An electron in a layer with an electric field, a magnetic field and Robin walls: local-energy bounds

In effective atomic units, H = −½ d²/dz² − 5z + 2z² acts in the 1D continuum region 0 < z < 1, with ∂ψ/∂z = 0 at z = 0 and ∂ψ/∂z = ½ψ at z = 1. The electric force is 5, towards the right wall. A magnetic field B = 2 lies in the plane of the walls, and the momentum along them centres its parabola at z = 0. Bound E, the lowest level, from both sides.

Bounds, including intermediate ones, are rounded outwards (lower ones down, upper ones up). Gaps and shortfalls come from the printed numbers.

Since −5z + 2z² ≥ −3, and the lowest level without it is at least −0.2978, E ≥ −3.298.

Put z = x and write ψ = f(x). On 0 < x < 1,
  Hf = [−f″ − (10x − 4x²)f]/2.
The boundary conditions are f′(0) = 0 and f′(1) = ½f(1). If f > 0 inside, E lies between the extremes of the local energy e = Hf/f (Barta).

For f = a₀ + a₁x + a₂x² that means a₁ = 0 and a₀ − a₁ − 3a₂ = 0, so f = 3 + x². Then e = (−1 − 15x + 6x² − 5x³ + 2x⁴)/(3 + x²), which is least at x = 1 and greatest at x = 0, so −3.25 ≤ E ≤ −1/3.

Degree 3 allows:
  f = 1 + 2x² − x³,
  f′ = 4x − 3x²,
  f″ = 4 − 6x,
  e = (−2 − 2x + 2x² − 10x³ + 9x⁴ − 2x⁵)/(1 + 2x² − x³).
Expand both polynomials in x^j(1 − x)^(5 − j):
j | numerator | denominator | ratio
0 | −2 | 1 | −2.000
1 | −12 | 5 | −2.400
2 | −26 | 12 | −2.167
3 | −36 | 15 | −2.400
4 | −23 | 9 | −2.556
5 | −5 | 2 | −2.500
The denominators are positive, so f has no other zero and e is a weighted mean of the ratios. Rows 4 and 0 prove −2.556 ≤ E ≤ −2.000.

Degree 7 does better:
  f = 66 + 159x² − 110x³ + 83x⁴ − 94x⁵ + 45x⁶ − 7x⁷,
  f′ = 318x − 330x² + 332x³ − 470x⁴ + 270x⁵ − 49x⁶,
  f″ = 318 − 660x + 996x² − 1880x³ + 1350x⁴ − 294x⁵,
  e = (−159 − 366x² + 145x³ + 193x⁴ − 488x⁵ + 636x⁶ − 413x⁷ + 125x⁸ − 14x⁹)/(66 + 159x² − 110x³ + 83x⁴ − 94x⁵ + 45x⁶ − 7x⁷).
Expand both polynomials in x^j(1 − x)^(9 − j):
j | numerator | denominator | ratio
0 | −159 | 66 | −2.40909
1 | −1431 | 594 | −2.40909
2 | −6090 | 2535 | −2.40237
3 | −15773 | 6547 | −2.40920
4 | −26657 | 11078 | −2.40630
5 | −30192 | 12552 | −2.40535
6 | −22652 | 9408 | −2.40774
7 | −10738 | 4459 | −2.40816
8 | −2903 | 1207 | −2.40514
9 | −341 | 142 | −2.40141
Rows 3 and 9, rounded outwards, prove −2.40920 ≤ E ≤ −2.40140.

The next level is Δ ≈ 5.30 higher. Polynomials fitted to flatten e about a numerical solution's energy, checked exactly, give:
degree | lower | upper | gap/Δ | seconds
4 | −2.442 | −2.365 | 0.015 | 0.009
6 | −2.4090 | −2.4026 | 0.0012 | 0.01
8 | −2.40588 | −2.40565 | 4.3e-5 | 0.01
10 | −2.4057665 | −2.4057638 | 5.1e-7 | 0.02

At E ≈ −2.406 the eigenfunction's series begins 1 + 2.41x² − 1.67x³ + 1.30x⁴ − 1.60x⁵, and f/66 begins 1 + 2.41x² − 1.67x³ + 1.26x⁴ − 1.42x⁵. The printed f of degree 7 has ⟨z⟩ ≈ 0.6378, against 0.6377 for the eigenfunction (both uncertified). Its bounds are 0.0015 Δ apart, while its mean energy is only 5.1e-8 Δ above E (from unrounded values). The comparison bound falls short of the best upper bound by 0.17 Δ (potential's minimum).

The lowest level of H + gz is concave in g, with slope ⟨z⟩. Local-energy bounds put it above −2.34213 at g = 0.1, above −2.46967 at g = −0.1 and below −2.40576 at g = 0. The two chords give 0.6363 ≤ ⟨z⟩ ≤ 0.6391.